Ground state of 5 particles with the Riesz repulsion 1/r² in a 2D harmonic trap

5 identical classical particles move in 2 dimensions, each with the energy U = ρ²/2 at distance ρ from the centre. Each of the 10 pairs adds v = 1/r², with r the straight-line distance. Enclose the lowest energy E₀ over all configurations.

Bounds are rounded outwards (lower ones down, upper ones up). Gaps come from the printed bounds.

The tangent in r² at r = 1.78 gives v ≥ 0.63123 − 0.099614r² (rounded outwards). As Σ_pairs r² ≤ 5 Σρ², each particle is left with U − 0.49807ρ² ≥ 0, and E₀ ≥ 6.312. A regular 5-gon at ρ = 1.19 has the distances 1.399, 2.264. Unrounded, they give v = 0.510986, 0.195179, with U = 0.70805, so E₀ ≤ 7.07108.

The best of 600 numerical descents (5 mirror lines), with its particles grouped by ρ, and with distances and energies from the unrounded positions:
particles | ρ | azimuths φ (°) | nearest r | ΣU | Σv within
5 | 1.189 | 0 72 144 216 288 | 1.398 | 3.535534 | 3.535534
The total, verified and rounded up, gives E₀ ≤ 7.07107.

Let K(x, x′) = Σ_m K_m(ρ, ρ′) cos m(φ − φ′). If each K_m is a positive semidefinite form in a few functions of ρ, then Σ_ij K, with i = j included, is a sum of squares. Subtracting it and sharing the one-body terms among the pairs gives E₀ ≥ 10 min [v − 2K(x, x′) + W(x) + W(x′)] with W = [U − K(x, x)]/4. With functions adapted to the trial configuration above, a semidefinite program picks K at sampled positions, and the minimum is then bounded rigorously on small cells, and far out by the growth of U. Its dual, the relaxed optimum, is a pair distribution that no configuration need have. The table gives its (uncertified) particle count and mean ρ. Gaps are relative to 5a|v′(a)| = 5.10, with a = 1.40 the median nearest distance.
functions for m = 0, 1, … | relaxed optimum | lower bound | gap | seconds
2 1 | 5 at 1.13 | 6.324 | 15% | 6.3
3 1 1 1 | 5 at 1.09 | 6.714 | 7.0% | 6.4
4 2 2 1 1 1 | 5 at 1.16 | 7.0565 | 0.29% | 7.1
5 3 3 2 2 2 1 1 | 5 at 1.19 | 7.07079 | 0.0055% | 8.0

A harmonic costs nothing on a thin ring where its own sum vanishes. On the trial's largest row, the unrounded angles give Σ_ij cos m(φ − φ′) = 0, 0, 0, 0, 25, 0, 0 for m = 1 to 7. Most of the best kernel's gap of 0.00028 is lost in passing from sampled positions to whole cells.

In all, 7.07079 ≤ E₀ ≤ 7.07107, a gap of 0.0055% against the tangent's 15%.